Delsarte–Yudin and Cohn–Woo three-point bounds for 38 particles on the sphere S¹² with the Riesz repulsion 1/r⁶

N = 38 classical particles lie on the unit sphere in ℝ¹³, and r is the chord between two. The energy E sums 1/r⁶ over all 703 pairs, and E₀ is its minimum.

Bounds are rounded outwards (lower ones down, upper ones up). The percentages that pairs and triples leave or close come from the printed bounds, and shares of the slack are rounded so that they add up.

With t = x·y = 1 − r²/2, a pair has f(t) = 1/(2 − 2t)³. The zonal polynomials of S¹² are P₁ = t, P₂ = (13t² − 1)/12, P₃ = (5t³ − t)/4, P₄ = (85t⁴ − 30t² + 1)/56, … By the addition theorem, each structure factor S_k = 1 + (1/19) Σ_pairs P_k(t) is a sum of squares. For h = Σ c_k P_k,
E = 722 c₀ − 19 h(1) + Σ_pairs (f − h) + 19 Σ_(k≥1) c_k S_k,
so E₀ ≥ 722 c₀ − 19 h(1) if h ≤ f and c₁, c₂, … ≥ 0.

Where should h touch f? The uniform moments are ⟨t^j⟩ = 0, 1/13, 0, 1/65, … If S₁ to S_m vanished, a particle's 37 partners would have Σ t^j = 38⟨t^j⟩ − 1 = −1, 25/13, −1, −27/65, … up to j = m. Rule m, the Gauss or Radau quadrature for these sums, puts w partners at each root t of a polynomial. As f's derivatives are nonnegative, its Hermite interpolant there is an h ≤ f. Each has c_k ≥ 0, and proves E₀ ≥ 19 Σ w f. The last column is the rule's own 1 + Σ w P_(m+1)(t), which no real configuration can make negative. All entries are calculated from the unrounded t and w.
m | polynomial | t (w) | f(t) | lower bound | S_(m+1)
1 | 37t + 1 | −1/37 (37) | 0.1154 | 81.1 | −2.1
2 | (t + 1)(39t − 1) | −1 (1.9), 1/39 (35.1) | 0.01563, 0.1351 | 90.68 | −1.1
3 | 26t² + 13t − 1 | −0.568 (5.52), 0.068 (31.48) | 0.03244, 0.1543 | 95.68 | 1.5
At m = 4, the rule has a root outside (−1, 1). Rule 3 has S₅ = 1.3, S₆ = 0.77, S₇ = 0.95, S₈ = 1.1, S₉ = 1.0, and nothing negative up to k = 16, so by duality those degrees add nothing.

For an explicit h of degree 3, round the nodes to −0.6, −0.6, 0.1, 0.1 (doubled where h is tangent). Calculated unrounded and shown to 5 decimals, f's divided differences are
order 0: 0.03052, 0.03052, 0.17147, 0.17147
order 1: 0.05722, 0.20136, 0.57156
order 2: 0.20591, 0.52886
order 3: 0.46136
h = 0.03052 + 0.05722(t + 0.6) + 0.20591(t + 0.6)² + 0.46136(t + 0.6)²(t − 0.1)
= 0.12237 + 0.41504t + 0.7134t² + 0.46136t³
= 0.17725 + 0.50731 P₁ + 0.65853 P₂ + 0.36909 P₃.
Here f − h = (t + 0.6)²(t − 0.1)² f⁽⁴⁾(ξ)/24 ≥ 0, h(1) = 1.7122 and E₀ ≥ 95.4.

Could real particles follow rule 3? Call its shells A, B. The polynomials ℓ_a = Σ ℓ_ak P_k that are 1 on shell a and 0 on the others are 0.1066 − 1.5736 P₁, 0.8934 + 1.5736 P₁. Sums of their products would be uniform averages, so a pair in shell c, at t, would carry 38 Σ ℓ_ak ℓ_bk P_k(t)/n_k − ℓ_a(1)δ_bc − ℓ_b(1)δ_ac triangles with the other sides a and b, where n_k = 1, 13 counts harmonics. The table uses the unrounded t and ℓ.
ab on c | Gram determinant | count
AA on A | −0.333 | −0.744
AB on A | 0.394 | 5.261
BB on A | 0.663 | 26.221
AA on B | 0.394 | 0.922
AB on B | 0.663 | 4.596
BB on B | 0.987 | 25.886
The count is negative for AA on A. About one particle, each of its B partners would see others at azimuthal cosines −0.575 (×4.596), 0.063 (×25.886), so (from the unrounded values) their structure factors on S¹¹ would start 0, 0, 0.17, 1.47, 1.28, 0.77.

For three distinct particles x, y, z let u = x·y, v = x·z, p = y·z − uv and q = (1 − u²)(1 − v²). The zonal polynomials of the azimuths about x become Q₀ = 1, Q₁ = p, Q₂ = (12p² − q)/11, Q₃ = (14p³ − 3pq)/11, Q₄ = (224p⁴ − 84p²q + 3q²)/143, Q₅ = (288p⁵ − 160p³q + 15pq²)/143, … Averaged over triples, M_k[i, j] = 36⟨u^i v^j Q_k⟩ + ⟨u^(i+j) (1 − u²)^k⟩ is positive semidefinite, by the same addition theorem, and the Gram determinant requires q ≥ p². A semidefinite program adds this up to total degree D, and interval arithmetic verifies its bound.
D | moments | nearest shells t (w) with w > 0.06, uncertified | lower bound | seconds
6 | 22 | −1 (0.1), −0.55 (5.4), 0.01 (9.2), 0.09 (22.3) | 96.04 | 0.3
8 | 40 | −0.67 (2.6), −0.34 (4.6), 0.07 (29.4), 0.37 (0.4) | 97.43 | 0.6
10 | 66 | …, −0.72 (0.9), −0.53 (3.6), −0.1 (8.8), 0.1 (23.3), 0.32 (0.3) | 97.752 | 0.5
12 | 101 | −0.55 (5), −0.2 (0.2), −0.0004 (18.8), 0.15 (12.8) | 97.837 | 3.5
14 | 146 | −1 (0.1), −0.55 (5.2), 0 (18.9), 0.15 (12.8) | 97.840 | 5.3
16 | 203 | −1 (0.1), −0.55 (5.2), 0 (18.9), 0.15 (12.8) | no gain | 7.5

The best of 1000 numerical descents has, numerically, 7 kinds of site, with t from −0.681 to 0.200. Its verified energy gives 97.840 ≤ E₀ ≤ 98.489. Random positions average 181.24, so the correlation energy (the amount that the upper bound saves) is 82.75. Pairs alone leave 3.4% of the correlation energy. Triples close 12.8% of that at D = 6, 62.3% at D = 8, 73.8% at D = 10, 76.8% at D = 12, 76.9% at D = 14 and 76.9% at D = 16, leaving 0.78%.

At D = 8 the gain over pairs (uncertified) falls to 35% without M₀, 23% without M₁ and 69% without M₂. It stays above 95% without any one of q ≥ p², M₃ and M₄. At D = 14, S₁ to S₅ are 0, 0.0043, 0.14, 1.5, 1.2 in the relaxed optimum (where 0 means under 10⁻⁴) and 1.7×10⁻⁸, 0.020, 0.11, 1.5, 1.1 in the trial. On the trial, the certificate's slack comes from penalized triangles (47%), M₂ (34%), M₀ (13%) and smaller terms (6%). No pair's slack can exceed the gap, so interval bounds on it show that a ground state has every r ≥ 0.66.